From D towards DQG, one inequality at a time: NaNH₂, (4e, 6o)

The model geometry is Cs, with these bond lengths in Å: Na–N 2.08; each N–H 1.02. Angles: H1–N–H2 103°, H1–N–Na 124°. H is the Coulomb Hamiltonian of 4 electrons in the 6 natural orbitals of a ¹A′ CASSCF/cc-pVDZ solution, with 8 inner orbitals (6 a′, 2 a″) kept full. This finite model is defined by its integrals in double precision, and its lower bounds say nothing about the continuum.

Orbitals (Cs labels; main atomic weights; outer means beyond the valence shells):
1 (a′): on N; N 2p 63%, N 2s 28%
2 (a′): on N; N 2p 83%
3 (a′): partly outer N p
4 (a′): partly outer
5 (a″): σ*(N–H); H 1s 41%, N 2p 33%, non-valence 26%
6 (a′): partly outer N d

The determinant Φ with occupations |220000⟩ lies at −217.4362 hartree. E is H's lowest singlet eigenvalue, in millihartree (mEh) from there, and −E will be called the correlation energy. Starting from the D lower bound, how much does each short violated inequality of type Q or G buy?

Energy bounds are rounded outwards (lower ones down, upper ones up). The gaps and percentages that follow come from the printed numbers.

⟨H⟩ is linear in the one- and two-electron density matrices (the moments), so its minimum under conditions that every state obeys is a lower bound, here certified in interval arithmetic. The minimizing moments are called the optimum. With annihilators a, occupations n = a†a and their total N, ⟨B†B⟩ ≥ 0 for any linear combination B of monomials aa (D), a†a† (Q) or a†a (G). The moments are spin-invariant, and obey the sum rules ⟨X(N − 4)⟩ = ⟨XS_z⟩ = 0 for X = 1 or a†a.

Full CI (65 ¹A′ functions) gives a state Ψ with the leading weights |220000⟩ 0.970, |202000⟩ 0.0092, |111100⟩ 0.0087, |020200⟩ 0.0063, |020020⟩ 0.0019, |200002⟩ 0.0011 and occupations 1.971, 1.968, 0.029, 0.023, 0.005, 0.004. Ψ proves E ≤ −56.12 and is numerically exact, so a lower bound's gap to that is its own slack. D gives E ≥ −311.9, a gap of 456% of the correlation energy, and DQG gives E ≥ −58.87 (4.9%, in 0.2 s). Each step below finds a few monomials that expose a violation in the last optimum, imposes the condition on all their combinations (a small block of its matrix), and minimizes again. Progress is given as a share of the way from D to DQG. Moments are uncertified, and those of the D optimum include the occupations 1.918, 1.919, 0.071, 0.067, 0.008, 0.017.

Step 1. The optimum violates G on orbitals 1, 2 [on N]. For B = a†₂↑a₁↓, B†B = n₁↓(1−n₂↑) = n₁↓ − n₁↓n₂↑ has the mean 0.012 in Ψ, but −0.534 in that optimum. Then E ≥ −298.0, up by 13.9, and 5.5% of the way.

Step 2. The optimum violates G on orbitals 1, 2 [on N]. Take B₁ = a†₁↑a₂↓ and B₂ = a†₂↑a₁↓.
rounded mean of | Ψ | after step 1
B₁†B₁ = (1−n₁↑)n₂↓ = n₂↓ − n₁↑n₂↓ | 0.011 | 0.001
B₂†B₂ = n₁↓(1−n₂↑) = n₁↓ − n₁↓n₂↑ | 0.012 | 0.000
B₁†B₂ = a†₂↓a₁↑a†₂↑a₁↓ = −a†₂↑a†₂↓a₁↓a₁↑ | −0.003 | 0.947
In the last column B₂ has a mean square of about zero, which by Cauchy–Schwarz leaves no room for such a cross term. For B = B₁ − B₂, ⟨B†B⟩ = 0.001 + 0.000 − 2×0.947 = −1.893, against 0.029 in Ψ. Then E ≥ −216.1, up by 81.9, and 38% of the way.

Step 3. The optimum violates G on orbitals 1, 2 [on N]. Take B₁ = a†₁↑a₁↓ and B₂ = a†₂↑a₁↓.
rounded mean of | Ψ | after step 2
B₁†B₁ = (1−n₁↑)n₁↓ = n₁↓ − n₁↑n₁↓ | 0.005 | 0.011
B₂†B₂ = n₁↓(1−n₂↑) = n₁↓ − n₁↓n₂↑ | 0.012 | 0.000
B₁†B₂ = −n₁↓a†₂↑a₁↑ | 0.000 | −0.477
In the last column B₂ has a mean square of about zero, which by Cauchy–Schwarz leaves no room for such a cross term. For B = B₁ + B₂, ⟨B†B⟩ = 0.011 + 0.000 − 2×0.477 = −0.943, against 0.017 in Ψ. Then E ≥ −191.1, up by 25.0, and 48% of the way.

Step 4. The optimum violates Q on orbitals 1 [on N] and 4 [partly outer]. Take B₁ = a†₁↑a†₁↓ and B₂ = a†₁↑a†₄↓.
rounded mean of | Ψ | after step 3
B₁†B₁ = (1−n₁↑)(1−n₁↓) = 1 − n₁↑ − n₁↓ + n₁↑n₁↓ | 0.009 | 0.035
B₂†B₂ = (1−n₁↑)(1−n₄↓) = 1 − n₁↑ − n₄↓ + n₁↑n₄↓ | 0.007 | 0.006
B₁†B₂ = −(1 − n₁↑)a†₄↓a₁↓ | 0.000 | 0.065
In the last column the cross term's size exceeds the Cauchy–Schwarz limit √(0.035×0.006) = 0.014. For B = B₁ − B₂, ⟨B†B⟩ = 0.035 + 0.006 − 2×0.065 = −0.089, against 0.016 in Ψ. Then E ≥ −187.8, up by 3.3, and 49% of the way.

Step 5. The optimum violates G on orbitals 1, 2 [on N] and 6 [partly outer N d]. Take B₁ = a†₁↑a₂↓ and B₂ = a†₁↑a₆↓.
rounded mean of | Ψ | after step 4
B₁†B₁ = (1−n₁↑)n₂↓ = n₂↓ − n₁↑n₂↓ | 0.011 | 0.009
B₂†B₂ = (1−n₁↑)n₆↓ = n₆↓ − n₁↑n₆↓ | 0.001 | 0.002
B₁†B₂ = (1 − n₁↑)a†₂↓a₆↓ | 0.000 | −0.045
In the last column the cross term's size exceeds the Cauchy–Schwarz limit √(0.009×0.002) = 0.004. For B = B₁ + B₂, ⟨B†B⟩ = 0.009 + 0.002 − 2×0.045 = −0.079, against 0.012 in Ψ. Then E ≥ −179.5, up by 8.3, and 52% of the way.

Step 6. The optimum violates G on orbitals 1, 2 [on N] and 6 [partly outer N d]. Take B₁ = a†₁↑a₆↑ and B₂ = a†₂↓a₁↓.
rounded mean of | Ψ | after step 5
B₁†B₁ = (1−n₁↑)n₆↑ = n₆↑ − n₁↑n₆↑ | 0.001 | 0.006
B₂†B₂ = n₁↓(1−n₂↓) = n₁↓ − n₁↓n₂↓ | 0.014 | 0.003
B₁†B₂ = a†₆↑a₁↑a†₂↓a₁↓ = −a†₂↓a†₆↑a₁↓a₁↑ | 0.000 | 0.045
In the last column the cross term's size exceeds the Cauchy–Schwarz limit √(0.006×0.003) = 0.004. For B = B₁ − B₂, ⟨B†B⟩ = 0.006 + 0.003 − 2×0.045 = −0.081, against 0.015 in Ψ. Then E ≥ −176.5, up by 3.0, and 54% of the way.

Step 7. The optimum violates G on orbitals 1, 2 [on N] and 3 [partly outer N p]. Take B₁ = a†₁↑a₃↓ and B₂ = a†₂↑a₂↓.
rounded mean of | Ψ | after step 6
B₁†B₁ = (1−n₁↑)n₃↓ = n₃↓ − n₁↑n₃↓ | 0.003 | 0.035
B₂†B₂ = (1−n₂↑)n₂↓ = n₂↓ − n₂↑n₂↓ | 0.005 | −0.008
B₁†B₂ = a†₃↓a₁↑a†₂↑a₂↓ = −a†₂↑a†₃↓a₂↓a₁↑ | 0.000 | 0.041
The last column's −0.008 for B₂ is already impossible, and the cross term makes it worse. For B = B₁ − B₂, ⟨B†B⟩ = 0.035 − 0.008 − 2×0.041 = −0.055, against 0.008 in Ψ. Then E ≥ −173.9, up by 2.6, and 55% of the way.

Step 8. The optimum violates G on orbitals 1, 2 [on N] and 3 [partly outer N p]. Take B₁ = a†₁↑a₃↓ and B₂ = a†₂↑a₁↓.
rounded mean of | Ψ | after step 7
B₁†B₁ = (1−n₁↑)n₃↓ = n₃↓ − n₁↑n₃↓ | 0.003 | 0.040
B₂†B₂ = n₁↓(1−n₂↑) = n₁↓ − n₁↓n₂↑ | 0.012 | 0.005
B₁†B₂ = a†₃↓a₁↑a†₂↑a₁↓ = −a†₂↑a†₃↓a₁↓a₁↑ | 0.000 | 0.054
In the last column the cross term's size exceeds the Cauchy–Schwarz limit √(0.040×0.005) = 0.014. For B = B₁ − B₂, ⟨B†B⟩ = 0.040 + 0.005 − 2×0.054 = −0.063, against 0.015 in Ψ. Then E ≥ −172.7, up by 1.2, and 55% of the way.

Step 9. The optimum violates G on orbitals 1, 2 [on N] and 3 [partly outer N p]. Take B₁ = a†₂↓a₃↓ and B₂ = a†₁↑a₂↑.
rounded mean of | Ψ | after step 8
B₁†B₁ = (1−n₂↓)n₃↓ = n₃↓ − n₂↓n₃↓ | 0.014 | 0.047
B₂†B₂ = (1−n₁↑)n₂↑ = n₂↑ − n₁↑n₂↑ | 0.013 | 0.007
B₁†B₂ = a†₃↓a₂↓a†₁↑a₂↑ = a†₁↑a†₃↓a₂↓a₂↑ | 0.000 | −0.050
In the last column the cross term's size exceeds the Cauchy–Schwarz limit √(0.047×0.007) = 0.018. For B = B₁ + B₂, ⟨B†B⟩ = 0.047 + 0.007 − 2×0.050 = −0.046, against 0.027 in Ψ. Then E ≥ −172.3, up by 0.4, and 55% of the way.

Step 10. The optimum violates G on orbitals 1, 2 [on N] and 4 [partly outer]. Take B₁ = a†₁↑a₄↓ and B₂ = a†₂↑a₁↓.
rounded mean of | Ψ | after step 9
B₁†B₁ = (1−n₁↑)n₄↓ = n₄↓ − n₁↑n₄↓ | 0.007 | 0.046
B₂†B₂ = n₁↓(1−n₂↑) = n₁↓ − n₁↓n₂↑ | 0.012 | 0.006
B₁†B₂ = a†₄↓a₁↑a†₂↑a₁↓ = −a†₂↑a†₄↓a₁↓a₁↑ | 0.000 | −0.049
In the last column the cross term's size exceeds the Cauchy–Schwarz limit √(0.046×0.006) = 0.017. For B = B₁ + B₂, ⟨B†B⟩ = 0.046 + 0.006 − 2×0.049 = −0.046, against 0.019 in Ψ. Then E ≥ −172.0, up by 0.3, and 55% of the way.

Some later steps, taken in the same way:
step | type | the block's lowest eigenvalue | E ≥ | of the way | gap over −E
15 | G | −0.017 | −140.2 | 68% | 150%
20 | G | −0.013 | −135.7 | 70% | 142%
30 | G | −0.0092 | −122.2 | 75% | 118%
40 | G | −0.0069 | −118.0 | 77% | 110%

At step 10, withdrawing the block of step 1, 2, 3, 4, 5, 6, 7, 8, 9 or 10 would cost under 0.1, 61.1, 26.9, 5.9, 10.8, 3.1, 3.5, 1.6, 0.6 or 0.3 mEh. After step 40, the whole matrices still have an eigenvalue of −0.037 in Q and −0.14 in G.